Replacing the long-range repulsion in the dication of m-xylylene by a short-range lower bound

The neutral parent is C₈H₈, with the SMILES [CH2]c1cccc([CH2])c1. Its eight carbons, numbered in that order, have one π orbital each, and the eight bonds are 1–2–…–7, 2–8 and 6–8. The Hamiltonian is H = −t Σ hᵢⱼ + U Σ nᵢ↑nᵢ↓ + Σ Vᵢⱼ(nᵢ − 1)(nⱼ − 1), where hᵢⱼ = Σσ (c†ᵢσ cⱼσ + h.c.) hops along a bond. Here t = 2.4 eV and U = 8 eV. The geometry is idealized as flat, with bonds of 1.4 Å, regular rings and radial bonds from the rings. The last sum has each pair of atoms once. At r Å apart, Vᵢⱼ is the screened form U/(2√(1 + 0.6117r²)) rounded to 0.01 eV, which at the shortest distances gives 2.70 eV at 1.40 Å, 1.87 eV at 2.42 Å and 1.66 eV at 2.80 Å.

E₀ is the lowest energy of this finite Pariser–Parr–Pople model with six π electrons. How much of the repulsion can a short-range model keep, while staying below it as an operator?

Bounds are rounded outwards (lower ones down, upper ones up), and the uniform repulsion W is rounded down. Errors come from the printed numbers.

Up to one-body terms the repulsion is ½Σᵢⱼ Vᵢⱼnᵢnⱼ, with Vᵢᵢ = U. Its rows for inequivalent atoms are:
atom 1: 8.00, 2.70, 1.87, 1.31, 1.16, 1.31, 1.02, 1.87
atom 2: 2.70, 8.00, 2.70, 1.87, 1.66, 1.87, 1.31, 2.70
atom 3: 1.87, 2.70, 8.00, 2.70, 1.87, 1.66, 1.16, 1.87
atom 4: 1.31, 1.87, 2.70, 8.00, 2.70, 1.87, 1.31, 1.66
atom 8: 1.87, 2.70, 1.87, 1.66, 1.87, 2.70, 1.87, 8.00

Put xᵢ = nᵢ − ρᵢ, with ρ = (0.52, 0.93, 0.75, 0.9, 0.75, 0.93, 0.52, 0.7) rounded from the symmetry-averaged density of H's numerical ground state and adjusted so that Σxᵢ = 0; all eigenvalues below are on such neutral vectors. If V − W is positive semidefinite on them, dropping ½x·(V − W)x can only lower the energy. This is Onsager's argument, and it leaves the repulsion W and a one-body potential. The simpler model's ground state, tried in the full H, also gives an upper bound. A uniform on-site W can be as large as V's least eigenvalue, 4.648 eV, whose charge pattern is (0.09, −0.47, 0.36, −0.36, 0.36, −0.47, 0.09, 0.39). With W = 4.64 eV, the dropped term's mean in H's numerical ground state is spread over V's eigenvectors as follows.

eigenvalue v | ⟨x²⟩ along it | ½(v − 4.64)⟨x²⟩
4.648 | 0.6275 | 0.003
4.885 | 0.5568 | 0.068
5.041 | 0.5251 | 0.105
5.760 | 0.3735 | 0.209
5.987 | 0.3854 | 0.260
7.619 | 0.1757 | 0.262
8.594 | 0.1690 | 0.334

A small semidefinite program then chooses, for each of three ranges, a W that is positive semidefinite on neutral vectors and makes that mean nearly least, and V − W ⪰ 0 is checked exactly after rounding. The table has one entry of each symmetry class where some W isn't 0.

atom or pair | V | W on-site | W up to one bond | W up to two bonds
1 | 8.00 | 5.99 | 6.16 | 6.97
2 | 8.00 | 4.15 | 5.46 | 6.24
3 | 8.00 | 5.10 | 5.50 | 6.40
4 | 8.00 | 4.31 | 5.87 | 6.15
8 | 8.00 | 5.18 | 5.62 | 6.47
1–2 | 2.70 | 0 | 0.65 | 1.39
2–3 | 2.70 | 0 | 0.40 | 1.04
2–8 | 2.70 | 0 | 0.52 | 1.07
3–4 | 2.70 | 0 | 0.57 | 0.99
1–3 | 1.87 | 0 | 0 | 0.71
1–8 | 1.87 | 0 | 0 | 0.64
2–4 | 1.87 | 0 | 0 | 0.08
2–6 | 1.87 | 0 | 0 | 0.12
3–5 | 1.87 | 0 | 0 | 0.28
3–8 | 1.87 | 0 | 0 | 0.35

Each interacting model's energy is certified by Cholesky factorization in every spin sector, in about 0.8 s. The best determinant found gives −14.893 eV, which is 1.246 eV above the last row's upper bound. Errors are measured from that bound, as shares of this correlation energy.

W | largest eigenvalue of V − W | dropped term's mean in H's state | Σ⟨nᵢ↑nᵢ↓⟩ in the simpler model | E₀ ≥ | E₀ ≤ | lower bound's error
none (Hartree) | 8.59 | 7.767 | 1.14 | −25.027 | −14.601 | 713%
uniform on-site | 3.95 | 1.241 | 0.79 | −17.433 | −16.080 | 104%
on-site | 3.58 | 0.850 | 0.78 | −17.029 | −16.095 | 71%
up to one bond | 2.11 | 0.377 | 0.76 | −16.529 | −16.125 | 31%
up to two bonds | 0.35 | 0.066 | 0.75 | −16.206 | −16.138 | 5.4%
all of V | 0.00 | 0.000 | 0.75 | −16.140 | −16.139 | –

Cutting V off in the fluctuations x, while keeping the one-body potential, isn't safe. Taking U alone or U and the bonds' Vᵢⱼ as W leaves least eigenvalues of −3.35 and −3.62 eV in V − W, and gives energies of about −12.907 and −15.824 eV, both above E₀.